Weighted cluster bounds for the mass-imbalanced Hubbard model on the ladder with unequal legs at n = 3/8

Spin-½ electrons move on an infinite one-dimensional lattice with sites A and B in each cell. Each cell's bonds, with the far end's cell offset in brackets, are of three types:
  α (one leg): A–A(1), with t↑ = 1, t↓ = 0.2
  β (the other leg): B–B(1), with t↑ = 0.3, t↓ = 0.06
  γ (rungs): A–B, with t↑ = 0.25, t↓ = 0.05
Each site has three bonds.

  H = Σ_bonds [−t↑ T↑_ij − t↓ T↓_ij] + Σ_sites U d_i,

with T↑_ij = c†_i↑ c_j↑ + h.c., T↓_ij = c†_i↓ c_j↓ + h.c., n_i = n_i↑ + n_i↓ and d_i = n_i↑ n_i↓. Here U = 6. There are n = 3/8 electrons per site, or 3/4 per cell, with any magnetization, and e is the ground-state energy per site. How well do clusters of 2 to 8 sites bound e from below?

Bounds are rounded outwards (lower ones down, upper ones up), and levels are rounded down unless marked “about”; a tiny safety margin can shift even round values. Unless stated otherwise, gaps and percentages come from the printed numbers.

Single bonds. Sharing each site's terms equally among its bonds writes H − μ Σ n_i, with μ = −0.8, as a sum of two-site operators h.
  α, 1 per cell (1 = A, 2 = A): h = −T↑_12 − 0.2 T↓_12 + 2(d_1 + d_2) + (4/15)(n_1 + n_2). With N = 0 to 4 electrons the lowest levels are 0, −11/15, 23/15 − 0.2√61 ≥ −0.0288, 1.8 and 76/15.
  β, 1 per cell (1 = B, 2 = B): h = −0.3 T↑_12 − 0.06 T↓_12 + 2(d_1 + d_2) + (4/15)(n_1 + n_2). The levels are 0, −1/30, 23/15 − 0.04√706 ≥ 0.4705, 2.5 and 76/15.
  γ, 1 per cell (1 = A, 2 = B): h = −0.25 T↑_12 − 0.05 T↓_12 + 2(d_1 + d_2) + (4/15)(n_1 + n_2). The levels are 0, 1/60, 23/15 − 0.1√109 ≥ 0.4893, 2.55 and 76/15.
A cell has ⟨Σ n_i⟩ = 0.75, so e ≥ [−0.7334 − 0.0334 + 0 − 0.8 × 0.75]/2 = −0.6834.

Upper bounds come from trial states. Uncorrelated sites, filled at random so as to minimize just the on-site terms, have energy 0. A Hartree–Fock state (local spins up to 0.22, a net spin of 0.19 per site) gives e ≤ −0.4009. A matrix-product state of bond dimension 16 gives e ≤ −0.3983, with Sᶻ = 3/8 per cell. A gap is the distance from a lower bound to −0.4009, relative to the energy 0.4009 gained over the uncorrelated sites.

Anderson's clusters. Averaging a ground state over the lattice's symmetries keeps its energy and gives equivalent terms equal means. So if a cluster operator h has the same total coefficient, for each type of term, as one cell of H − μ Σ n_i, then 2e − 0.75μ = ⟨h⟩, which is at least the lowest level λ of h over all sectors of particle number and Sᶻ. Each bound has its own best μ, and a cluster's means refer to a mixture of the lowest states of h with the right density. Several clusters (I, II, …) may share h, and then their λ add. In equal sharing, each of them counts once for every symmetric copy that it has per cell. The table gives the lower bound on e when each total is shared equally, and when the shares are optimized. Sites are named by position, so B1 is site B of cell 1.
row | sites | shape | bonds | largest sector | equal weights | optimized | gap | seconds
(a) | A0 B0 A1; B0 B1 B2 | path; path | 1α 1γ; 2β | 9 | −0.6215 | −0.5942 | 48% | 0.1
(b) | A0 B0 A1 B1 | 4-ring | 1α 1β 2γ | 36 | −0.5805 | −0.5805 | 45% | <0.1
(c) | A0 B0 A1 B1 A2 | 4-ring, one dangling site | 2α 1β 2γ | 100 | −0.4890 | −0.4669 | 16% | 0.2
(d) | A0 A1 B1 A2 B2 A3 | 4-ring, two dangling sites | 3α 1β 2γ | 400 | −0.4611 | −0.4419 | 10% | 0.5
(e) | A0 B0 A1 B1 A2 B2 | two 4-rings | 2α 2β 3γ | 400 | −0.4701 | −0.4550 | 13% | 0.4
(f) | A0 A1 B1 A2 B2 A3 A4 | 4-ring, three dangling sites | 4α 1β 2γ | 1225 | −0.4632 | −0.4407 | 9.9% | 3
(g) | A0 B0 A1 B1 A2 B2 A3 | two 4-rings, one dangling site | 3α 2β 3γ | 1225 | −0.4626 | −0.4404 | 9.9% | 3
(h) | A0 A1 A2 B2 A3 B3 A4 A5 | 4-ring, four dangling sites | 5α 1β 2γ | 4900 | −0.4666 | −0.4394 | 9.6% | 17
(i) | A0 B0 A1 B1 A2 B2 A3 B3 | three 4-rings | 3α 3β 4γ | 4900 | −0.4653 | −0.4402 | 9.8% | 17
With equal weights (f), (g), (h) and (i) each lose to some smaller cluster. Optimized, (d) with 6 sites beats every equal-weight row. At equal size, optimized (d) beats (e) and (h) beats (i) despite having fewer bonds.

Number the sites as listed, from 1. Row (a) has bonds α 13, γ 12 in I and β 12 23 in II. Its optimized weights, at μ = −0.58, round to
  h on I = −0.2 T↓_13 − 0.05 T↓_12 − T↑_13 − 0.25 T↑_12 + 3 d_1 + 3 d_3 + 2.4 d_2 + 0.32 n_1 + 0.26 n_3 − 0.02 n_2.
  h on II = −0.06(T↓_12 + T↓_23)/2 − 0.3(T↑_12 + T↑_23)/2 + 2.4(d_1 + d_3)/2 + 1.2 d_2 + 0.3(n_1 + n_3)/2 + 0.3 n_2.
With 0, 1, 2, … electrons the lowest levels are about 0.00, −0.753, −0.755, 0.12, 2.49, 5.21, 9.52 on I; 0.000, 0.000, 0.15, 0.55, 1.80, 3.15, 4.80 on II. The proved minima give e ≥ [−0.7549 − 0.0001 − 0.58 × 0.75]/2 = −0.5950. A separate certificate, not shown, has less rounded coefficients, and its own minima over all particle numbers give −0.5942.

Row (c) has bonds α 13 35, β 24, γ 12 34. Its optimized weights, at μ = −0.57, round to
  h = −0.1 T↓_13 − 0.1 T↓_35 − 0.06 T↓_24 − 0.03 T↓_12 − 0.02 T↓_34 − 0.39 T↑_13 − 0.61 T↑_35 − 0.3 T↑_24 − 0.05 T↑_12 − 0.2 T↑_34 + 2 d_1 + 2 d_3 + 2 d_5 + 3 d_2 + 3 d_4 − 0.09 n_1 + 0.48 n_3 + 0.18 n_5 + 0.29 n_2 + 0.28 n_4.
The levels are about 0.00, −0.504, −0.507, −0.508, 0.03, 0.78, 2.61, 4.61, 7.56, 10.67, 14.28. The proved minimum gives e ≥ [−0.5078 − 0.57 × 0.75]/2 ≥ −0.4677. A separate certificate with less rounded coefficients gives −0.4669.

Row (d) has bonds α 12 24 46, β 35, γ 23 45. In its certificate, at μ = −0.57, h is the sum over rows of the coefficient times the average of the operators.
operators | equal share | mean at equal shares (uncertified) | optimized coefficient, rounded
T↑_ij on α bonds, total −1:
  T↑_12, T↑_46 | 2/3 | 0.87 | −0.52
  T↑_24 | 1/3 | 0.42 | −0.48
T↓_ij on α bonds, total −0.2:
  T↓_12, T↓_46 | 2/3 | 0.00 | −0.13
  T↓_24 | 1/3 | 0.00 | −0.07
d_i on A, total 6:
  d_1, d_6 | 1/2 | 0.00 | 3
  d_2, d_4 | 1/2 | 0.00 | 3
n_i on A, total 0.57:
  n_1, n_6 | 1/2 | 0.49 | 0.22
  n_2, n_4 | 1/2 | 0.49 | 0.35
The terms that leave no choice add −0.3 T↑_35 − 0.06 T↓_35 − 0.25(T↑_23 + T↑_45)/2 − 0.05(T↓_23 + T↓_45)/2 + 6(d_3 + d_5)/2 + 0.57(n_3 + n_5)/2.
The levels are about 0.00, −0.459, −0.457, −0.455, −0.21, 0.28, 0.84, 2.16, 3.67, 5.40, 7.66, 10.68, 14.28. The proved minimum gives e ≥ [−0.4590 − 0.57 × 0.75]/2 ≥ −0.4433. A separate certificate with less rounded coefficients gives −0.4419. Equal weights let ⟨T↑_12⟩ exceed ⟨T↑_24⟩ by 0.45, and the optimum brings both to about 0.66.

Reweighting (d) gains 0.0192, or 32% of its gap at equal weights. By the unrounded bounds of separate runs, reweighting only T↑_ij gives 92% of that gain, only n_i gives under 1%, only d_i gives under 1% and only T↓_ij gives under 1%. Reweighting all but T↑_ij gives under 1%, all but n_i gives 92%, all but d_i gives over 99% and all but T↓_ij gives over 99%.

The gap 0.0410 of (d) splits among the terms of H by the difference of their uncertified means:
term | coefficient per site | mean in the bound | in the best trial state | part of the gap
T↑_ij on α bonds | −0.5 | 0.665 | 0.616 | 0.025
T↑_ij on β bonds | −0.15 | 0.586 | 0.497 | 0.013
T↑_ij on γ bonds | −0.125 | 0.173 | 0.148 | 0.003
Five smaller terms, not listed, make up next to nothing.

Result: −0.4394 ≤ e ≤ −0.4009, a gap of 9.6%. The lower bound comes from row (h), by a separate certificate that is not shown.